Raising a lower bound with cutting planes, one fixed square at a time: 6 electrons in 5 orbitals of formaldehyde beside the allyl anion, 2.20 Å apart

Formaldehyde beside the allyl anion, stacked in parallel 2.20 Å apart (atoms 1 to 4 are the first one's). Bond lengths in Å: C1–O 1.19; C1–H3 1.10. We keep 6 electrons in 5 atom-centred combinations of RHF/6-31G* orbitals, and freeze the other 34. They are 1 = sp(C1→H3), 2 = s(H3), 3 = p(C1), 4 = p(O), 5 = p′(O).

Let a_p and b_p remove an up and a down electron from orbital p, and E_pq = a_p†a_q + b_p†b_q. Then H = Σ h_pq E_pq + ½ Σ (pq|rs) (E_pq E_rs − δ_qr E_ps) is defined by these rounded integrals, with h_pq = h_qp and (pq|rs) = (qp|rs) = (rs|pq). Any others are set to zero. That can drop small repulsion integrals, apart from their mean field, which we add to h. With that and the rounding, this H is only a model of the active space. Energies are in millihartree.
h11 = −2356, h22 = −1768, h33 = −2019, h44 = −2793, h55 = −2781, h12 = −396, h13 = 18, h14 = 4, h15 = 134, h23 = −11, h24 = −2, h25 = −21, h34 = −211, h45 = −5
(11|11) = 822, (11|22) = 498, (11|33) = 576, (11|44) = 356, (11|55) = 364, (22|22) = 802, (22|33) = 352, (22|44) = 246, (22|55) = 253, (33|33) = 549, (33|44) = 361, (33|55) = 352, (44|44) = 809, (44|55) = 708, (55|55) = 765
(12|12) = 15, (13|13) = 59, (15|15) = 6, (23|23) = 3, (34|34) = 7, (35|35) = 2, (45|45) = 39
(11|12) = 8, (11|13) = 9, (11|15) = 21, (11|23) = 3, (11|35) = 2, (22|12) = 22, (22|13) = 8, (22|15) = 11, (22|23) = 5, (22|25) = −10, (33|12) = −10, (33|13) = 7, (33|15) = 5, (33|23) = 2, (33|25) = 3, (33|34) = 4, (44|12) = −11, (44|13) = −2, (44|15) = −2, (44|25) = −8, (44|34) = 3, (44|45) = 2, (55|12) = −11, (55|13) = −2, (55|15) = −4, (55|25) = −8, (55|34) = 4, (55|45) = 2
(12|15) = 2, (13|14) = −4, (13|23) = 2, (13|34) = −3, (13|35) = 3, (13|45) = −4, (15|34) = −4

E₀ is the lowest energy of this finite-basis H for 6 electrons with total spin 0. ⟨H⟩ is linear in the moments γ_pq = ⟨E_pq⟩ and Γ(pq|rs) = ⟨E_pq E_rs⟩ − δ_qr γ_ps, the spin-free one- and two-electron reduced density matrices (RDMs). As H is real, we can take the state to be real, with γ_pq = γ_qp and Γ(pq|rs) = Γ(rs|pq) = Γ(qp|sr). Minimizing ⟨H⟩ over all values of the moments that meet a chosen set of necessary conditions is a semidefinite program, and gives a lower bound (the variational 2-RDM method, or bootstrap).

Our operators are the excitations E_pq, the triplet excitations M_pq = √6 b_p†a_q, the singlet pairs S_pq = b_q a_p + b_p a_q, the triplet pairs T_pq = √6 a_q a_p, the hole pairs S† and T†, and c_p = √2 a_p and c†. The square roots only clear fractions. Averaging a state over all directions of its spin leaves γ and Γ unchanged, so we always do so, for trial states too. Then γ and Γ determine the averages of our operators' products, through ⟨a_p†a_q⟩ = γ_pq/2, ⟨a_p†b_r†b_s a_q⟩ = [2Γ(pq|rs) + Γ(ps|rq)]/6 and ⟨a_p†a_r†a_s a_q⟩ = [Γ(pq|rs) − Γ(ps|rq)]/6, and the same with a and b exchanged.

The N-representability conditions that we impose are:
- Sum rules, two for the number of electrons and one for the total spin: Σ γ_pp = 6, Σ_r Γ(pq|rr) = 5γ_pq and Σ_r Γ(pr|rq) = −γ_pq.
- The square O†O has ⟨O†O⟩ ≥ 0 for every real combination O of the operators in a chosen basis, so that their moment matrix ⟨A†B⟩ is positive semidefinite. It has a block for each type of operator, and the constant 1 counts as type E. Complete blocks give the P (S, T), Q (S†, T†) and G (E, M) conditions.

For a cubic operator O, the three-body terms cancel in the anticommutator {O†, O} = O†O + OO†, which we take as its square. So ⟨{O†, O}⟩ ≥ 0 is one more condition on the same moments (Erdahl). Cubic operators in the basis get blocks of their own, with entries ⟨{A†, B}⟩. The blocks Ec and Ma hold the products E_pq c_r (spin 1/2) and M_pq a_r (spin 3/2), and if complete they give the T2 condition. Sc and Ta hold S_pq c_r (spin 1/2) and T_pq a_r (spin 3/2), and give T1. Not all are independent, as S_pq c_r + S_qr c_p + S_rp c_q = 0.

This H is small enough to diagonalize, so we do that first. To make a trial state, we take the main kets of the exact lowest state, and optimize and round their amplitudes. This trial state, which we don't normalize, gives an upper bound. In its kets, pq creates the singlet pair a_p†b_q† + a_q†b_p†, and pp creates a_p†b_p†.
ψ = 500|12 44 55⟩ + 463|11 44 55⟩ + 438|12 34 55⟩ + 375|11 34 55⟩ + 375|22 44 55⟩ + 338|22 34 55⟩ + 183|12 33 55⟩ + 168|11 25 44⟩ + 152|11 33 55⟩ + 152|22 33 55⟩ − 134|15 22 44⟩ + 94|11 25 34⟩ − 81|15 22 34⟩ + 32|11 22 44⟩ + 29|11 25 33⟩ − 25|15 22 33⟩ + 21|11 24 55⟩ − 21|33 44 55⟩ + 20|13 24 55⟩ − 17|14 22 55⟩ + 13|11 22 34⟩ + 9|11 23 55⟩ + 9|14 33 55⟩ + 9|24 33 55⟩ − 7|11 33 44⟩ − 7|12 33 44⟩ − 7|13 22 55⟩ − 7|22 33 44⟩ − 6|23 44 55⟩ − 5|13 25 44⟩ − 5|25 33 44⟩ − 4|11 22 45⟩ − 4|13 44 55⟩ + 4|15 33 44⟩ + 3|11 22 33⟩ − 3|11 22 55⟩ − 3|12 35 44⟩ − 3|13 22 45⟩ − 3|15 24 33⟩ + 2|11 33 45⟩
Its energy is U ≈ −9116.332, and its correlation energy, counted from the determinant of its most occupied natural orbitals, is 40. The orbitals hold 1.09, 0.97, 0.65, 1.35 and 1.93 electrons, each rounded separately. By the gap we mean U minus the lower bound, and by a gain or loss a rise or fall of the lower bound. We also use E₀ to judge our progress and decide when to stop.

We start with every linear and quadratic operator in the basis. The bound is then −9117.730.

Instead of enlarging the basis, we now add cutting planes: single conditions ⟨{O†, O}⟩ ≥ 0, in which O has up to 6 terms with fixed coefficients. The most violated cut on a few operators is the lowest eigenvector of their moment matrix at the minimizer. We also try 1 − θ times that matrix plus θ times the trial state's, which favours an O that nearly annihilates ψ. The eigenvectors are scaled and rounded to integers.

If the square averages to −v at the minimizer and to s in ψ, then moving the minimizer a fraction v/(v + s) of the way to ψ satisfies the cut. So its gain has the ceiling gap × v/(v + s). At each step we search the cubic operators for small sets that give a violated cut, and shortlist up to ten by cheap estimates that use ψ. We make their cuts for θ = 0, 0.5, 0.8 and 0.95, and discard any that the minimizer satisfies. We try the rest by solving again, and keep the best. Those that we show or work through are picked afterwards: the winner, and a random sample that favours cuts from the same set. Choices are made before rounding, and ties or very near ties are broken arbitrarily. Gains, losses and computed bounds follow from the rounded gaps, so a very small gain or loss shows as zero. Moments, matrix entries, weights and other diagnostics are each rounded from unrounded values, so they can disagree in the last digits, or show as zero when small. Numbers are computed in floating point unless they are called proved. Proved bounds are rounded outwards, and the windows between them come from the printed numbers, as do percentages. By the minimizer we mean the optimal moments, taken near their analytic centre if they aren't unique.

The dual solution is a certificate: it writes ⟨H⟩ as the bound plus nonnegative terms, such as weighted squares. A term's slack is its value in ψ, so the slacks add up to the gap and show where the bound, or ψ, falls short. In a tight certificate, an operator's square can therefore have a large weight only if the operator nearly annihilates ψ. A certificate's split into squares isn't unique, so squares that we quote in different places can come from different splits.

Step 1. The gap is 1.398. We try 19 cuts, and show 7.
Terms with most slack, taking at most one from each block: the square of E24 − 0.82 E54 − 0.79 E31 + 0.72 E14 + … with weight 22 has 0.39; the square of T34† + 0.13 T15† − 0.09 T25† − 0.07 T35† + … with weight 173 has 0.22.
The minimizer has Γ(23|32) = −0.281 (−0.297 in ψ; coefficient 3 in ⟨H⟩, counting every term with this moment) and Γ(12|21) = 0.4827 (0.4797 in ψ; coefficient 15 in ⟨H⟩). For A = M11a2, B = M23a4, C = M21a2, D = M41a4, F = M42a3 and G = M21a3,
⟨{A†, A}⟩ = 3γ11 − 3Γ(11|11) − Γ(11|22) − 2Γ(12|21) = 0.0847
⟨{A†, B}⟩ = 0, ⟨{B†, B}⟩ = 3γ22 − 2Γ(22|33) − 2Γ(22|44) − Γ(23|32) − Γ(24|42) + Γ(33|44) − Γ(34|43) = 0.0022
⟨{A†, C}⟩ = 3γ12 − 3Γ(11|12) − 3Γ(12|22) = −0.0992, ⟨{B†, C}⟩ = Γ(13|24) − Γ(14|23) = −0.0011, ⟨{C†, C}⟩ = 3γ22 − Γ(11|22) − 2Γ(12|21) − 3Γ(22|22) = 0.1219
⟨{A†, D}⟩ = −Γ(12|44) − 2Γ(14|42) = 0.005, ⟨{B†, D}⟩ = −2Γ(13|24) − Γ(14|23) = −0.0314, ⟨{C†, D}⟩ = −Γ(22|44) − 2Γ(24|42) = 0.076, ⟨{D†, D}⟩ = 3γ44 − Γ(11|44) − 2Γ(14|41) − 3Γ(44|44) = 1.578
⟨{A†, F}⟩ = Γ(11|34) + 2Γ(13|41) = −0.029, ⟨{B†, F}⟩ = 3Γ(24|24) = −0.004, ⟨{C†, F}⟩ = Γ(12|43) + 2Γ(13|42) = 0.057, ⟨{D†, F}⟩ = Γ(12|43) − Γ(13|42) = 1.288, ⟨{F†, F}⟩ = 3γ44 + Γ(22|33) − 2Γ(22|44) − Γ(23|32) − Γ(24|42) − 2Γ(33|44) − Γ(34|43) = 1.39
⟨{A†, G}⟩ = −3Γ(12|32) = −0.005, ⟨{B†, G}⟩ = Γ(12|24) + Γ(13|34) + 2Γ(14|22) − Γ(14|33) = −0.031, ⟨{C†, G}⟩ = Γ(11|23) − Γ(12|31) − 3Γ(22|23) = 0.037, ⟨{D†, G}⟩ = −Γ(23|44) − 2Γ(24|43) = −0.06, ⟨{F†, G}⟩ = −3Γ(12|42) = −0.03, ⟨{G†, G}⟩ = 3γ22 − 2Γ(11|22) + Γ(11|33) − Γ(12|21) − Γ(13|31) − 2Γ(22|33) − Γ(23|32) = 1.13
In ψ, these entries are 0.08234; 0, 0.00271; −0.09742, −0.00214, 0.1221; 0.0033, −0.0267, 0.0409, 1.606; −0.0167, −0.012, 0.0319, 1.291, 1.395; −0.007, −0.0305, 0.0373, −0.058, −0.034, 1.146.
θ | O | ⟨{O†, O}⟩ | in ψ | ceiling | gain
0 | 19A − 19B + 16C − 4D + 3F − G | −4.2 | 2.8 | 0.84 | 0.241
0.5 | 25B − 24A − 20C + 4D − 3F + G | −6.5 | 2.8 | 0.98 | 0.237
0.8 | 33B − 29A − 24C + 4D − 3F + 2G | −8.9 | 3.2 | 1.03 | 0.211
0.95 | 40B − 26A − 21C + 4D − 3F + 2G | −9.0 | 3.3 | 1.02 | 0.183
0.8 | 20 S13c2 − 14 S23c1 + 10 S24c1 − 7 S14c2 + 3 S11c4 + S15c4 | −4.4 | 2.1 | 0.95 | 0.088
0.95 | 24 S13c2 − 18 S23c1 + 16 S24c1 − 12 S14c2 + 3 S11c4 − 2 S45c2 | −8.1 | 3.2 | 1.00 | 0.099
0 | 15 S24c3 − 6 S23c4 + 4 S44c1 + 3 S33c5 + 2 S14c3 + S13c2 | −1.3 | 0.94 | 0.81 | 0.116
We keep the square of 19 M11a2 − 19 M23a4 + 16 M21a2 − 4 M41a4 + 3 M42a3 − M21a3. To see why M11a2 and M21a2 go together, note that M11a2|15 22 44⟩ = M21a2|11 25 44⟩. These kets have amplitudes −134 and 168 in ψ, so they cancel in M11a2 + 0.8 M21a2. Its square averages to 0.0046 in ψ, against 0.082 for M11a2 alone.

Step 2. The gap is 1.157. We try 20 cuts, and show 8.
Slack in each block or other part of the certificate, leaving out any that rounds to zero: E 0.26, M 0.18, S 0.04, S† 0.16, T† 0.26, cuts 0.26.
The minimizer has Γ(13|31) = −0.385 (−0.365 in ψ; coefficient 59 in ⟨H⟩) and Γ(24|42) = −0.692 (−0.675 in ψ; coefficient 0 in ⟨H⟩). For A = S13c2, B = S24c1, C = S23c1, D = S14c2, F = S11c4 and G = S45c2,
⟨{A†, A}⟩ = 4 − 2γ11 − 2γ22 − 2γ33 + Γ(11|22) + 2Γ(11|33) + 2Γ(13|31) + Γ(22|33) = 0.4968
⟨{A†, B}⟩ = γ34 − Γ(11|34) − Γ(13|41) − Γ(22|34) − Γ(23|42) = −0.02814, ⟨{B†, B}⟩ = 4 − 2γ11 − 2γ22 − 2γ44 + Γ(11|22) + Γ(11|44) + 2Γ(22|44) + 2Γ(24|42) = 0.5781
⟨{A†, C}⟩ = −2 + γ11 + γ22 + γ33 − Γ(11|33) + Γ(12|21) − Γ(13|31) − Γ(22|33) − Γ(23|32) = 0.5318, ⟨{B†, C}⟩ = −2γ34 + Γ(11|34) + 2Γ(22|34) + 2Γ(23|42) = 0.08572, ⟨{C†, C}⟩ = 4 − 2γ11 − 2γ22 − 2γ33 + Γ(11|22) + Γ(11|33) + 2Γ(22|33) + 2Γ(23|32) = 0.6612
⟨{A†, D}⟩ = −2γ34 + 2Γ(11|34) + 2Γ(13|41) + Γ(22|34) = 0.02534, ⟨{B†, D}⟩ = −2 + γ11 + γ22 + γ44 − Γ(11|44) + Γ(12|21) − Γ(14|41) − Γ(22|44) − Γ(24|42) = 0.48914, ⟨{C†, D}⟩ = γ34 − Γ(11|34) − Γ(13|41) − Γ(22|34) − Γ(23|42) = −0.02814, ⟨{D†, D}⟩ = 4 − 2γ11 − 2γ22 − 2γ44 + Γ(11|22) + 2Γ(11|44) + 2Γ(14|41) + Γ(22|44) = 0.743
⟨{A†, F}⟩ = 2Γ(13|42) = −0.8173, ⟨{B†, F}⟩ = 2γ12 − 2Γ(11|12) − 2Γ(12|44) − 2Γ(14|42) = −0.4176, ⟨{C†, F}⟩ = −2Γ(12|43) − 2Γ(13|42) = −0.9375, ⟨{D†, F}⟩ = 2γ12 − 2Γ(11|12) + 2Γ(14|42) = −0.4246, ⟨{F†, F}⟩ = 8 − 8γ11 − 4γ44 + 4Γ(11|11) + 4Γ(11|44) = 1.919
⟨{A†, G}⟩ = 2Γ(14|35) + 2Γ(15|34) = −0.158, ⟨{B†, G}⟩ = γ15 + Γ(12|25) − Γ(14|45) − Γ(15|44) = 0.317, ⟨{C†, G}⟩ = −Γ(14|35) − Γ(15|34) = 0.079, ⟨{D†, G}⟩ = −2γ15 + 2Γ(14|45) + Γ(15|22) + 2Γ(15|44) = −0.203, ⟨{F†, G}⟩ = −2Γ(12|15) = 0.222, ⟨{G†, G}⟩ = 4 − 2γ22 − 2γ44 − 2γ55 + Γ(22|44) + Γ(22|55) + 2Γ(44|55) + 2Γ(45|54) = 1.235
In ψ, these entries are 0.5337; −0.0266, 0.6138; 0.5324, 0.0698, 0.6217; 0.0368, 0.4915, −0.0266, 0.701; −0.839, −0.418, −0.903, −0.424, 1.92; −0.164, 0.316, 0.082, −0.203, 0.221, 1.24.
θ | O | ⟨{O†, O}⟩ | in ψ | ceiling | gain
0 | 15A + 11B − 9C − 7D + 3F − 2G | −2.8 | 2.2 | 0.65 | 0.044
0.5 | 18A + 13B − 12C − 9D + 3F − 2G | −3.8 | 2.3 | 0.72 | 0.040
0.8 | 22A − 16C + 15B − 11D + 3F − 2G | −4.9 | 2.8 | 0.74 | 0.028
0.95 | 24A − 18C + 16B − 12D + 3F − 2G | −5.3 | 3.2 | 0.72 | 0.023
0.95 | 35 M11a2 + 29 M21a2 + 7 M32a3 + 6 M41a3 − 4 M32a4 − 2 M41a4 | −1.9 | 2.0 | 0.56 | 0.008
0.95 | 21 M33a4 − 10 M11a4 − 9 M12a4 − 9 M21a4 − 8 M22a4 | −2.0 | 1.2 | 0.72 | 0.018
0 | 18 M33a4 − 13 M11a4 − 12 M21a4 − 11 M12a4 − 11 M43a4 − 10 M22a4 | −4.8 | 2.8 | 0.73 | 0.040
0.5 | 31 S24c3 − 16 S23c4 + 7 S33c1 + 4 S33c5 + 3 S13c2 + 3 S34c1 | −5.2 | 2.4 | 0.79 | 0.062
We keep the square of 31 S24c3 − 16 S23c4 + 7 S33c1 + 4 S33c5 + 3 S13c2 + 3 S34c1. Note that (S24c3)†|11 34 55⟩ = −0.5 (S33c1)†|12 44 55⟩. These kets have amplitudes 375 and 500 in ψ, so they cancel in the adjoint of S24c3 + 0.38 S33c1. Its square averages to 0.13 in ψ, against 0.51 for S24c3 alone.

Step 3. The gap is 1.095. We try 24 cuts, and show 7.
The minimizer has Γ(13|14) = 0.011 (0.007 in ψ; coefficient −8 in ⟨H⟩). For A = S33c4, B = S11c3, C = S22c3, D = S25c3 and F = S22c4,
⟨{A†, A}⟩ = 8 − 8γ33 − 4γ44 + 4Γ(33|33) + 4Γ(33|44) = 0.0069
⟨{A†, B}⟩ = −4Γ(13|14) = −0.04205, ⟨{B†, B}⟩ = 8 − 8γ11 − 4γ33 + 4Γ(11|11) + 4Γ(11|33) = 1.4652
⟨{A†, C}⟩ = −4Γ(23|24) = −0.03037, ⟨{B†, C}⟩ = 4Γ(12|12) = 1.5160, ⟨{C†, C}⟩ = 8 − 8γ22 − 4γ33 + 4Γ(22|22) + 4Γ(22|33) = 1.7137
⟨{A†, D}⟩ = −2Γ(23|54) − 2Γ(24|53) = −0.00944, ⟨{B†, D}⟩ = 4Γ(12|15) = −0.4467, ⟨{C†, D}⟩ = −4γ25 + 4Γ(22|25) + 2Γ(25|33) = −0.250, ⟨{D†, D}⟩ = 4 − 2γ22 − 2γ33 − 2γ55 + Γ(22|33) + 2Γ(22|55) + 2Γ(25|52) + Γ(33|55) = 0.773
⟨{A†, F}⟩ = 4Γ(23|23) = −0.0377, ⟨{B†, F}⟩ = 0, ⟨{C†, F}⟩ = −4γ34 + 4Γ(22|34) = −0.086, ⟨{D†, F}⟩ = 2Γ(25|43) = 0.519, ⟨{F†, F}⟩ = 8 − 8γ22 − 4γ44 + 4Γ(22|22) + 4Γ(22|44) = 1.57
In ψ, these entries are 0.0056; −0.02677, 1.4781; −0.0226, 1.5185, 1.7082; −0.0053, −0.4416, −0.2464, 0.767; −0.0336, 0, −0.090, 0.515, 1.58.
θ | O | ⟨{O†, O}⟩ | in ψ | ceiling | gain
0 | 20A + 14B − 11C + 6D − 2F | −3.2 | 3.3 | 0.54 | 0.022
0.5 | 23A + 14B − 11C + 6D − 2F | −3.8 | 3.4 | 0.58 | 0.022
0.8 | 28A + 14B − 11C + 6D − 2F | −4.4 | 4.0 | 0.57 | 0.020
0.95 | 25A + 10B − 8C + 4D − F | −2.3 | 2.7 | 0.50 | 0.013
0.95 | 20 M33a4 − 11 M11a4 − 10 M12a4 − 10 M21a4 − 9 M22a4 − 8 M43a4 | −2.7 | 1.2 | 0.76 | 0.010
0.8 | 40 M41a2 − 8 M42a5 − 3 M12a3 − M21a3 − M22a4 − M52a3 | −2.7 | 3.6 | 0.47 | 0.017
0 | 24 M43a4 − 19 M33a4 + 4 M12a4 + 4 M22a3 − 2 M51a4 − M32a3 | −4.1 | 1.5 | 0.80 | 0.054
We keep the square of 24 M43a4 − 19 M33a4 + 4 M12a4 + 4 M22a3 − 2 M51a4 − M32a3.

Step 4. The gap is 1.041. We try 10 cuts, and show 6.
Terms with most slack: the square of M11a2 − M23a4 + 0.84 M21a2 − 0.21 M41a4 + … with weight 30 has 0.23; the square of T34† + 0.22 T15† − 0.11 T35† − 0.09 T25† + … with weight 137 has 0.16; the square of E22 + 0.75 E11 + 0.74 E43 − 1.92 + … with weight 143 has 0.14.
The minimizer has Γ(12|51) = −0.375 (−0.371 in ψ; coefficient 4 in ⟨H⟩) and γ15 = −0.2409 (−0.2397 in ψ; coefficient 268 in ⟨H⟩). For A = S22c5, B = S22c1, C = S12c5 and D = S25c1,
⟨{A†, A}⟩ = 8 − 8γ22 − 4γ55 + 4Γ(22|22) + 4Γ(22|55) = 1.4281
⟨{A†, B}⟩ = −4γ15 + 4Γ(15|22) = −0.3866, ⟨{B†, B}⟩ = 8 − 4γ11 − 8γ22 + 4Γ(11|22) + 4Γ(22|22) = 0.112
⟨{A†, C}⟩ = −4γ12 + 4Γ(12|22) + 2Γ(12|55) = 1.7672, ⟨{B†, C}⟩ = 2γ25 + 2Γ(12|51) − 2Γ(22|25) = −0.4919, ⟨{C†, C}⟩ = 4 − 2γ11 − 2γ22 − 2γ55 + 2Γ(11|22) + Γ(11|55) + 2Γ(12|21) + Γ(22|55) = 2.259
⟨{A†, D}⟩ = 2γ12 − 2Γ(12|22) + 2Γ(15|52) = −0.9822, ⟨{B†, D}⟩ = −4γ25 + 2Γ(11|25) + 4Γ(22|25) = 0.2632, ⟨{C†, D}⟩ = −2 + γ11 + γ22 + γ55 − Γ(11|22) − Γ(12|21) + Γ(15|51) − Γ(22|55) − Γ(25|52) = −1.1478, ⟨{D†, D}⟩ = 4 − 2γ11 − 2γ22 − 2γ55 + Γ(11|22) + Γ(11|55) + 2Γ(22|55) + 2Γ(25|52) = 0.735
In ψ, these entries are 1.43065; −0.3850, 0.113; 1.7675, −0.4843, 2.259; −0.9804, 0.2621, −1.1491, 0.734.
θ | O | ⟨{O†, O}⟩ | in ψ | ceiling | gain
0 | 8A − 6B − 5C + 5D | −0.47 | 0.25 | 0.68 | 0.041
0.5 | 5A − 3C − 3B + 3D | −0.16 | 0.082 | 0.69 | 0.038
0.95 | 17A − 10C + 10D − 8B | −1.6 | 0.82 | 0.69 | 0.034
0 | 40 M41a2 − 8 M41a5 − 2 M12a3 − M22a4 + M31a4 | −2.1 | 4.2 | 0.35 | 0.014
0.5 | 40 M41a2 − 8 M41a5 − 2 M12a3 − M22a4 + M31a4 + M52a4 | −2.2 | 4.1 | 0.36 | 0.017
0 | 4 S22c1 + 3 S11c2 − S11c5 + S12c5 | −0.053 | 0.073 | 0.44 | 0.015
We keep the square of 8 S22c5 − 6 S22c1 − 5 S12c5 + 5 S25c1. Note that S25c1|12 34 55⟩ = −0.5 S22c5|22 34 55⟩. These kets have amplitudes 438 and 338 in ψ, so they cancel in S25c1 + 0.65 S22c5. Its square averages to 0.064 in ψ, against 0.73 for S25c1 alone.

Step 5. The gap is 1.000. We try 16 cuts, and show 7.
The minimizer has Γ(13|23) = −0.0120 (−0.0094 in ψ; coefficient 4 in ⟨H⟩). For A = S22c1, B = S11c2, C = S13c4, D = S33c2, F = S25c1 and G = S33c1,
⟨{A†, A}⟩ = 8 − 4γ11 − 8γ22 + 4Γ(11|22) + 4Γ(22|22) = 0.11306
⟨{A†, B}⟩ = 4γ12 − 4Γ(11|12) − 4Γ(12|22) = −0.131875, ⟨{B†, B}⟩ = 8 − 8γ11 − 4γ22 + 4Γ(11|11) + 4Γ(11|22) = 0.1636
⟨{A†, C}⟩ = −2Γ(23|24) = −0.01444, ⟨{B†, C}⟩ = 2Γ(13|24) = 0.02043, ⟨{C†, C}⟩ = 4 − 2γ11 − 2γ33 − 2γ44 + 2Γ(11|33) + Γ(11|44) + 2Γ(13|31) + Γ(33|44) = 0.4908
⟨{A†, D}⟩ = −4Γ(13|23) = 0.0482, ⟨{B†, D}⟩ = 4Γ(13|13) = −0.0507, ⟨{C†, D}⟩ = 2Γ(13|42) = −0.8305, ⟨{D†, D}⟩ = 8 − 4γ22 − 8γ33 + 4Γ(22|33) + 4Γ(33|33) = 1.8594
⟨{A†, F}⟩ = −4γ25 + 2Γ(11|25) + 4Γ(22|25) = 0.26325, ⟨{B†, F}⟩ = 2γ15 − 2Γ(11|15) − 2Γ(12|25) − 2Γ(15|22) = −0.2777, ⟨{C†, F}⟩ = −Γ(23|54) − Γ(24|53) = −0.0044, ⟨{D†, F}⟩ = −2Γ(13|53) = −0.0070, ⟨{F†, F}⟩ = 4 − 2γ11 − 2γ22 − 2γ55 + Γ(11|22) + Γ(11|55) + 2Γ(22|55) + 2Γ(25|52) = 0.7357
⟨{A†, G}⟩ = 4Γ(23|23) = −0.0396, ⟨{B†, G}⟩ = −4Γ(13|23) = 0.0482, ⟨{C†, G}⟩ = 2γ34 + 2Γ(13|41) − 2Γ(33|34) = 0.3296, ⟨{D†, G}⟩ = −4γ12 + 4Γ(12|33) = −1.3003, ⟨{F†, G}⟩ = 4Γ(23|53) = −0.0091, ⟨{G†, G}⟩ = 8 − 4γ11 − 8γ33 + 4Γ(11|33) + 4Γ(33|33) = 1.566
In ψ, these entries are 0.11311; −0.12990, 0.1661; −0.0113, 0.0164, 0.5073; 0.0374, −0.0395, −0.8392, 1.861; 0.2621, −0.2756, −0.0027, −0.0047, 0.734; −0.0336, 0.0374, 0.3351, −1.300, −0.007, 1.578.
θ | O | ⟨{O†, O}⟩ | in ψ | ceiling | gain
0 | 24A + 12B − 8C − 6D − 4F − 3G | −1.2 | 2.2 | 0.35 | 0.009
0.5 | 22A + 11B − 5C − 4F − 4D − 2G | −0.86 | 1.5 | 0.36 | 0.008
0.8 | 24A + 12B − 5C − 4F − 4D − 2G | −1.0 | 1.6 | 0.38 | 0.008
0.95 | 28A + 14B − 5C − 5F − 4D − 2G | −1.2 | 2.2 | 0.35 | 0.007
0.5 | 36 M13a4 − 31 M11a2 − 25 M21a2 + 4 M41a4 − 3 M42a3 − 2 M22a3 | −1.7 | 5.5 | 0.236 | 0.006
0 | 40 M41a2 − 8 M42a5 + 5 M11a4 + 5 M21a4 − 4 M12a3 − 3 M22a3 | −2.3 | 2.8 | 0.45 | 0.012
0.8 | 30 S22c1 + 15 S11c2 − 5 S25c1 − S23c1 − S24c3 | −0.79 | 2.4 | 0.248 | 0.003
We keep the square of 40 M41a2 − 8 M42a5 + 5 M11a4 + 5 M21a4 − 4 M12a3 − 3 M22a3. Note that M41a2|11 25 34⟩ = M42a5|12 34 55⟩. These kets have amplitudes 94 and 438 in ψ, so they cancel in M41a2 − 0.21 M42a5. Its square averages to 0.0024 in ψ, against 0.044 for M41a2 alone.

Step 6. The gap is 0.988. We try 14 cuts, and show 7.
The minimizer has Γ(13|31) = −0.376 (−0.365 in ψ; coefficient 59 in ⟨H⟩). For A = S13c2, B = S23c1, C = S13c5, D = S11c4, F = S24c1 and G = S22c4,
⟨{A†, A}⟩ = 4 − 2γ11 − 2γ22 − 2γ33 + Γ(11|22) + 2Γ(11|33) + 2Γ(13|31) + Γ(22|33) = 0.51397
⟨{A†, B}⟩ = −2 + γ11 + γ22 + γ33 − Γ(11|33) + Γ(12|21) − Γ(13|31) − Γ(22|33) − Γ(23|32) = 0.53113, ⟨{B†, B}⟩ = 4 − 2γ11 − 2γ22 − 2γ33 + Γ(11|22) + Γ(11|33) + 2Γ(22|33) + 2Γ(23|32) = 0.64550
⟨{A†, C}⟩ = −2γ25 + Γ(11|25) + Γ(25|33) = 0.01561, ⟨{B†, C}⟩ = γ25 + Γ(12|51) − Γ(23|35) − Γ(25|33) = −0.18436, ⟨{C†, C}⟩ = 4 − 2γ11 − 2γ33 − 2γ55 + 2Γ(11|33) + Γ(11|55) + 2Γ(13|31) + Γ(33|55) = 0.6217
⟨{A†, D}⟩ = 2Γ(13|42) = −0.82917, ⟨{B†, D}⟩ = −2Γ(12|43) − 2Γ(13|42) = −0.92045, ⟨{C†, D}⟩ = 2Γ(13|45) = 0.2389, ⟨{D†, D}⟩ = 8 − 8γ11 − 4γ44 + 4Γ(11|11) + 4Γ(11|44) = 1.9156
⟨{A†, F}⟩ = γ34 − Γ(11|34) − Γ(13|41) − Γ(22|34) − Γ(23|42) = −0.02677, ⟨{B†, F}⟩ = −2γ34 + Γ(11|34) + 2Γ(22|34) + 2Γ(23|42) = 0.0777, ⟨{C†, F}⟩ = −Γ(23|45) − Γ(25|43) = −0.1241, ⟨{D†, F}⟩ = 2γ12 − 2Γ(11|12) − 2Γ(12|44) − 2Γ(14|42) = −0.4167, ⟨{F†, F}⟩ = 4 − 2γ11 − 2γ22 − 2γ44 + Γ(11|22) + Γ(11|44) + 2Γ(22|44) + 2Γ(24|42) = 0.5933
⟨{A†, G}⟩ = −2Γ(12|34) − 2Γ(14|32) = −0.7830, ⟨{B†, G}⟩ = 2Γ(14|32) = −0.8670, ⟨{C†, G}⟩ = 0, ⟨{D†, G}⟩ = 4Γ(12|12) = 1.5157, ⟨{F†, G}⟩ = 2γ12 − 2Γ(12|22) + 2Γ(14|42) = −0.298, ⟨{G†, G}⟩ = 8 − 8γ22 − 4γ44 + 4Γ(22|22) + 4Γ(22|44) = 1.574
In ψ, these entries are 0.533724; 0.5324313, 0.621668; 0.016447, −0.181154, 0.64173; −0.839241, −0.903085, 0.242142, 1.91635; −0.02657, 0.069807, −0.1259, −0.41777, 0.61379; −0.79867, −0.853524, 0, 1.51852, −0.2967, 1.581.
θ | O | ⟨{O†, O}⟩ | in ψ | ceiling | gain
0 | 32A − 21B − 9C + 8D + 7F − 2G | −1.5 | 3.9 | 0.274 | 0.005
0.5 | 29A − 20B − 8C + 7D + 6F − 2G | −1.1 | 2.7 | 0.286 | 0.004
0.8 | 25A − 18B − 7C + 6D + 5F − 2G | −0.55 | 1.9 | 0.222 | 0.002
0 | 31 M11a2 + 26 M21a2 − 14 M41a4 + 11 M42a3 − 9 M31a4 + 4 M32a3 | −1.9 | 5.7 | 0.247 | 0.008
0 | 21 M51a2 + 20 M11a2 + 20 M21a2 − 12 M41a4 + 11 M42a3 − 5 M31a4 | −1.6 | 4.3 | 0.268 | 0.010
0 | 40 M43a4 − 26 M23a4 + 3 M22a3 + 2 M12a4 − 2 M31a4 − 2 M41a4 | −1.4 | 2.3 | 0.37 | 0.002
0.8 | 20 S13c2 − 13 S23c1 − 5 S13c5 + 4 S11c4 + 4 S24c1 | −0.14 | 1.5 | 0.084 | 0.001
We keep the square of 21 M51a2 + 20 M11a2 + 20 M21a2 − 12 M41a4 + 11 M42a3 − 5 M31a4. Note that (M42a3)†|11 44 55⟩ = (M41a4)†|12 34 55⟩. These kets have amplitudes 463 and 438 in ψ, so they cancel in the adjoint of M42a3 − 1.1 M41a4. Its square averages to 0.50 in ψ, against 1.4 for M42a3 alone.

Step 7. The gap is 0.978. We try 16 cuts, and show 7.
The minimizer has γ33 = 0.6516 (0.6490 in ψ). For A = S33c4, B = S13c2, C = S11c4, D = S24c3, F = S11c3 and G = S13c5,
⟨{A†, A}⟩ = 8 − 8γ33 − 4γ44 + 4Γ(33|33) + 4Γ(33|44) = 0.00657
⟨{A†, B}⟩ = 2Γ(13|24) = 0.01904, ⟨{B†, B}⟩ = 4 − 2γ11 − 2γ22 − 2γ33 + Γ(11|22) + 2Γ(11|33) + 2Γ(13|31) + Γ(22|33) = 0.5170
⟨{A†, C}⟩ = 4Γ(13|13) = −0.04565, ⟨{B†, C}⟩ = 2Γ(13|42) = −0.8306, ⟨{C†, C}⟩ = 8 − 8γ11 − 4γ44 + 4Γ(11|11) + 4Γ(11|44) = 1.9134
⟨{A†, D}⟩ = 2γ23 − 2Γ(23|33) − 2Γ(23|44) − 2Γ(24|43) = −0.04686, ⟨{B†, D}⟩ = γ14 − Γ(12|24) − Γ(13|34) − Γ(14|22) − Γ(14|33) = −0.0108, ⟨{C†, D}⟩ = −2Γ(12|13) = 0.033, ⟨{D†, D}⟩ = 4 − 2γ22 − 2γ33 − 2γ44 + Γ(22|33) + 2Γ(22|44) + 2Γ(24|42) + Γ(33|44) = 0.494
⟨{A†, F}⟩ = −4Γ(13|14) = −0.03407, ⟨{B†, F}⟩ = 2γ12 − 2Γ(11|12) + 2Γ(13|32) = 0.2310, ⟨{C†, F}⟩ = −4γ34 + 4Γ(11|34) = 0.3017, ⟨{D†, F}⟩ = 4Γ(12|14) = −0.019, ⟨{F†, F}⟩ = 8 − 8γ11 − 4γ33 + 4Γ(11|11) + 4Γ(11|33) = 1.469
⟨{A†, G}⟩ = 2Γ(13|54) = −0.00116, ⟨{B†, G}⟩ = −2γ25 + Γ(11|25) + Γ(25|33) = 0.0157, ⟨{C†, G}⟩ = 2Γ(13|45) = 0.240, ⟨{D†, G}⟩ = −Γ(12|54) − Γ(14|52) = −0.0023, ⟨{F†, G}⟩ = 2γ15 − 2Γ(11|15) + 2Γ(13|35) = −0.0594, ⟨{G†, G}⟩ = 4 − 2γ11 − 2γ33 − 2γ55 + 2Γ(11|33) + Γ(11|55) + 2Γ(13|31) + Γ(33|55) = 0.625
In ψ, these entries are 0.00559; 0.01637, 0.5337; −0.0395, −0.8392, 1.916; −0.0379, −0.0136, 0.025, 0.510; −0.0268, 0.2311, 0.304, −0.025, 1.478; −0.0030, 0.016, 0.242, 0.003, −0.054, 0.64.
θ | O | ⟨{O†, O}⟩ | in ψ | ceiling | gain
0 | 40A − 9B − 4C + 4D + 3F + 2G | −1.2 | 3.0 | 0.279 | 0.001
0.5 | 32A − 5B + 3D + 2F − 2C + G | −0.74 | 1.4 | 0.34 | 0.001
0.8 | 35A − 5B + 3D + 2F − 2C + G | −0.70 | 1.5 | 0.31 | 0.001
0.95 | 36A − 5B + 3D + 2F − 2C + G | −0.67 | 1.6 | 0.289 | 0.001
0.5 | 37 M23a4 − 24 M11a2 − 20 M21a2 + 4 M41a4 − 3 M42a3 − 2 M12a3 | −2.7 | 3.3 | 0.44 | 0.061
0.5 | 40 M13a4 − 22 M11a2 − 18 M21a2 − 2 M22a3 − M31a3 − M32a3 | −1.3 | 3.9 | 0.245 | 0.005
0 | 34 M13a4 − 29 M32a3 − 27 M42a4 − 2 M22a3 + M43a5 | −0.80 | 4.0 | 0.163 | 0.003
We keep the square of 37 M23a4 − 24 M11a2 − 20 M21a2 + 4 M41a4 − 3 M42a3 − 2 M12a3.

Step 8. The gap is 0.917. We try 12 cuts, and show 5.
The minimizer has Γ(24|42) = −0.686 (−0.675 in ψ; coefficient 0 in ⟨H⟩) and Γ(33|44) = 0.556 (0.552 in ψ). For A = M43a4, B = M22a3, C = M21a4, D = M11a4 and F = M41a3,
⟨{A†, A}⟩ = 3γ44 − Γ(33|44) − 2Γ(34|43) − 3Γ(44|44) = 0.005717
⟨{A†, B}⟩ = Γ(22|44) + 2Γ(24|42) = −0.0646, ⟨{B†, B}⟩ = 3γ22 − 3Γ(22|22) − Γ(22|33) − 2Γ(23|32) = 1.6982
⟨{A†, C}⟩ = −Γ(12|43) − 2Γ(13|42) = −0.04789, ⟨{B†, C}⟩ = Γ(12|43) − Γ(13|42) = 1.288, ⟨{C†, C}⟩ = 3γ22 − 2Γ(11|22) + Γ(11|44) − Γ(12|21) − Γ(14|41) − 2Γ(22|44) − Γ(24|42) = 1.357
⟨{A†, D}⟩ = −Γ(11|34) − 2Γ(13|41) = 0.02525, ⟨{B†, D}⟩ = 0, ⟨{C†, D}⟩ = 3γ12 − 3Γ(11|12) − 2Γ(12|44) − Γ(14|42) = −0.630, ⟨{D†, D}⟩ = 3γ11 − 3Γ(11|11) − Γ(11|44) − 2Γ(14|41) = 1.66
⟨{A†, F}⟩ = Γ(13|34) − Γ(14|33) + 3Γ(14|44) = −0.0552, ⟨{B†, F}⟩ = −2Γ(12|24) − Γ(14|22) = −0.0538, ⟨{C†, F}⟩ = −3Γ(24|34) = −0.0303, ⟨{D†, F}⟩ = −3Γ(14|34) = 0.013, ⟨{F†, F}⟩ = 3γ44 + Γ(11|33) − 2Γ(11|44) − Γ(13|31) − Γ(14|41) − 2Γ(33|44) − Γ(34|43) = 1.173
In ψ, these entries are 0.00442; −0.0409, 1.721; −0.0319, 1.291, 1.356; 0.0167, 0, −0.630, 1.68; −0.0511, −0.048, −0.024, 0.013, 1.183.
θ | O | ⟨{O†, O}⟩ | in ψ | ceiling | gain
0 | 40A + 4B − 3C − 2D + 2F | −1.3 | 2.9 | 0.284 | 0.009
0.5 | 40A + 3B − 2C + 2F − D | −0.91 | 1.7 | 0.32 | 0.007
0.8 | 15 M11a2 − 13 M43a4 − 13 M51a5 + 3 M51a2 + M32a3 | −0.068 | 0.36 | 0.146 | 0.001
0.5 | 40 M43a4 − 3 M11a4 − 3 M21a4 + 3 M22a3 + 2 M12a3 + 2 M41a3 | −1.6 | 1.2 | 0.52 | 0.025
0 | 27 M32a3 + 25 M42a4 − 22 M43a4 − M31a2 | −0.10 | 1.4 | 0.061 | 0.001
We keep the square of 40 M43a4 − 3 M11a4 − 3 M21a4 + 3 M22a3 + 2 M12a3 + 2 M41a3.

With 8 cuts, the bound is −9117.224 and the gap is 0.892. We stop here, because our limited search finds no candidate that gains much, though a wider one might. These are the cuts' weights in the final certificate, and what each is now worth:
step | gain when added | weight now | loss if removed now
1 | 0.241 | 0 | 0.000
2 | 0.062 | 0.015 | 0.015
3 | 0.054 | 0.012 | 0.010
4 | 0.041 | 0.14 | 0.024
5 | 0.012 | 0.028 | 0.060
6 | 0.010 | 0.0081 | 0.009
7 | 0.061 | 0.027 | 0.053
8 | 0.025 | 0.028 | 0.025
Putting the cuts' terms into the basis instead (30 more operators), so that the solver can choose the coefficients, leaves a gap of 0.514.

Completing every cubic block would leave a gap of 0.029.

The sum-of-squares certificate for the conditions that we chose, rounded to rational numbers and verified in exact arithmetic, proves E₀ ≥ −9117.225.

With the trial state, we have proved −9117.225 ≤ E₀ ≤ −9116.331, a window of 0.894, or 2.2% of ψ's correlation energy. Our earlier diagonalization gave E₀ ≈ −9116.358, so the lower bound is off by 0.867 and the upper by 0.027.